Klein–Gordon levels of a spinless particle in the soft-core Coulomb potential, from both sides

In the continuum in two dimensions (ħ = c = 1, unit mass), (E − V)²ψ = (1 − ∇²)ψ with V = −0.8/√(r² + 4). Bound the lowest positive E for m = 0, |m| = 1 and |m| = 2. Errors are relative to the binding energy 1 − E.

Bounds are rounded outwards (lower ones down, upper ones up). Errors come from the printed numbers.

In each sector, and for any φ(r), completing a square gives 1 − ∇² ≥ M = 1 + φ′ + (2|m| + 1)φ/r − φ². A solution needs (E − V)² ≥ M somewhere, and V ≤ 0, so E ≥ inf L with L = V + √M. From above, a trial energy E < 1 is at or above the level once ⟨(E − V)²⟩ ≥ 1 + ⟨p²⟩ in some state, so any reduced radial function u gives E ≤ ⟨V⟩ + √(1 + ⟨p²⟩ − ⟨V²⟩ + ⟨V⟩²). From a simple start, and with coefficients from convex optimization, each step adds the term that does best and can be rounded and proved in interval arithmetic, with near ties going to the shorter formula. A few of the others, picked by rank, are compared with it, using unrounded and uncertified optima. The tables give L at a few radii, the lower bound's error, and the time to round and prove it. Errors are measured from the middle of a validated node count's interval.

Take m = 0.
1. With φ = 0.3, M = 0.3/r + 0.91 and L ≥ 0.732, tightest at r ≈ 1.4.
2. Adding e^(−0.5r) removes 96% of the error. That gain would be 99.6% as large with r e^(−0.2r) and 31% with r/√(100 + r²). With φ = 0.53 − 0.53e^(−0.5r), M = 0.53/r + 0.7191 − 0.53e^(−0.5r)/r + 0.8268e^(−0.5r) − 0.2809e^(−r) and L ≥ 0.7905, tightest at r ≈ 1.6 and 4.6.
3. Adding r e^(−2r) removes 70% of the error. That gain would be 81% as large with r/(0.25 + r²) and 38% with r/√(0.01 + r²). With φ = 0.524 − 0.521e^(−0.5r) − 0.073r e^(−2r), M = 0.524/r + 0.725424 − 0.521e^(−0.5r)/r + 0.806508e^(−0.5r) − 0.271441e^(−r) − 0.146e^(−2r) + 0.222504r e^(−2r) − 0.076066r e^(−2.5r) − 0.005329r²e^(−4r) and L ≥ 0.7923, tightest at r ≈ 1.9 and 4.0.
4. Adding r e^(−5r) removes 43% of the error. That gain would be 70% as large with e^(−2r) and 47% with r/(5 + r). With φ = 0.5236 − 0.5236e^(−0.5r) − 0.075r e^(−2r) + 0.05r e^(−5r), φ′ + φ/r = 0.5236/r + 0.2618(r − 2)e^(−0.5r)/r + 0.15(r − 1)e^(−2r) + 0.05(2 − 5r)e^(−5r) and L ≥ 0.79264, tightest at r ≈ 0.36, 1.7 and 4.1.
A node count gives 0.7930865 < E < 0.7930866.
step | L(0.2) | L(0.99) | L(2.1) | L(3.9) | L(7) | error | time
1 | 1.154 | 0.743 | 0.750 | 0.811 | 0.866 | 30% | 20 ms
2 | 0.8224 | 0.7938 | 0.7910 | 0.7909 | 0.7941 | 1.3% | 60 ms
3 | 0.79299 | 0.79412 | 0.79236 | 0.79231 | 0.79683 | 0.38% | 0.1 s
4 | 0.79450 | 0.79346 | 0.79274 | 0.79266 | 0.79708 | 0.22% | 0.3 s
u = √r e^(−0.35r) has ⟨p²⟩ = 49/400 = 0.1225, ⟨V⟩ ≈ −0.25499 and ⟨V²⟩ ≈ 0.07259, so the root is about 1.05590 and E ≤ 0.8010 (3.8%). u = √r e^(−0.533√(r² + 6.25)) has ⟨p²⟩ ≈ 0.12530370, ⟨V⟩ ≈ −0.26494451 and ⟨V²⟩ ≈ 0.07603898, so the root is about 1.05804552 and E ≤ 0.793102 (0.0075%). The Schrödinger level, near 0.79760 with its rest mass, is too high by about 2.2%.

Take |m| = 1. As V ≥ −0.8/r, N = ½ + √(1 − 0.64) ≈ 1.10000 gives E ≥ N/√(N² + 0.64) ≥ 0.8087 (92%).
1. With φ = 0.4, M = 1.2/r + 0.84 and L ≥ 0.8887, tightest at r ≈ 3.9.
2. Adding e^(−0.5r) removes 93% of the error. That gain would be 85% as large with r/(0.25 + r²). With φ = 0.404 − 0.366e^(−0.5r), M = 1.212/r + 0.836784 − 1.098e^(−0.5r)/r + 0.478728e^(−0.5r) − 0.133956e^(−r) and L ≥ 0.89972, tightest at r ≈ 2.2 and 6.3.
3. Adding r/(0.25 + r²) removes 51% of the error. That gain would be 90% as large with r e^(−2r). With φ = 0.418 − 0.26e^(−0.5r) − 0.1209r/(0.25 + r²), M = 1.254/r + 0.825276 − 0.78e^(−0.5r)/r + 0.34736e^(−0.5r) − 0.4836/(0.25 + r²) + 0.1010724r/(0.25 + r²) − 0.0676e^(−r) − 0.062868r e^(−0.5r)/(0.25 + r²) + 0.22718319r²/(0.25 + r²)² and L ≥ 0.90016, tightest at r ≈ 2.5 and 6.2.
A node count gives 0.90057688 < E < 0.90057689.
step | L(1) | L(2.8) | L(4.8) | L(7.6) | L(10) | error | time
1 | 1.0705 | 0.8938 | 0.8902 | 0.8971 | 0.9013 | 12% | 10 ms
2 | 0.91655 | 0.90013 | 0.90013 | 0.90004 | 0.90159 | 0.86% | 70 ms
3 | 0.90748 | 0.90022 | 0.90033 | 0.90037 | 0.90133 | 0.42% | 0.1 s
u = r^(3/2) e^(−0.36r) has ⟨p²⟩ = 81/625 = 0.1296, ⟨V⟩ ≈ −0.15893 and ⟨V²⟩ ≈ 0.02967, so the root is about 1.06075 and E ≤ 0.9019 (1.3%). u = r^(3/2) e^(−0.418√(r² + 6.25)) has ⟨p²⟩ ≈ 0.13095359, ⟨V⟩ ≈ −0.16108101 and ⟨V²⟩ ≈ 0.02977901, so the root is about 1.06165987 and E ≤ 0.9005789 (0.0020%).

Take |m| = 2. As V ≥ −0.8/r, N = ½ + √(4 − 0.64) ≈ 2.33303 gives E ≥ N/√(N² + 0.64) ≥ 0.9459 (12%).
1. With φ = 0.307, M = 1.535/r + 0.905751 and L ≥ 0.9506, tightest at r ≈ 8.3.
2. Adding r/√(4 + r²) removes 80% of the error. That gain would be 93% as large with e^(−0.5r). The constant drops out. With φ = 0.307r/√(4 + r²), M = 1 + 1.842/√(4 + r²) − 0.094249r²/(4 + r²) − 0.307r²/(4 + r²)^(3/2) and L ≥ 0.95161, tightest at r ≈ 8.6.
3. Adding r e^(−0.5r) removes 81% of the error. That gain would be 58% as large with r/√(25 + r²). With φ = 0.3063r/√(4 + r²) − 0.0097r e^(−0.5r), M = 1 + 1.8378/√(4 + r²) − 0.0582e^(−0.5r) + 0.00485r e^(−0.5r) − 0.09381969r²/(4 + r²) + 0.00594222r²e^(−0.5r)/√(4 + r²) − 0.3063r²/(4 + r²)^(3/2) − 0.00009409r²e^(−r) and L ≥ 0.951814, tightest at r ≈ 5.0 and 11.
A node count gives 0.95186079 < E < 0.95186080.
step | L(3) | L(5.9) | L(9.4) | L(14) | L(20) | error | time
1 | 0.9687 | 0.9514 | 0.9507 | 0.9511 | 0.9514 | 2.6% | 20 ms
2 | 0.95569 | 0.95183 | 0.95162 | 0.95170 | 0.95177 | 0.52% | 60 ms
3 | 0.952631 | 0.951831 | 0.951824 | 0.951830 | 0.951895 | 0.097% | 0.1 s
u = r^(5/2) e^(−0.29r) has ⟨p²⟩ = 0.0841, ⟨V⟩ ≈ −0.0885632 and ⟨V²⟩ ≈ 0.0092935, so the root is about 1.0405047 and E ≤ 0.951942 (0.17%). u = r^2.71 e^(−0.32r) has ⟨p²⟩ ≈ 0.08728390, ⟨V⟩ ≈ −0.09020454 and ⟨V²⟩ ≈ 0.00951667, so the root is about 1.04206722 and E ≤ 0.9518627 (0.0040%).

Without the node counts, the best bounds above put the steps from one of these levels to the next between 0.10705 and 0.10794, and between 0.05123 and 0.05171.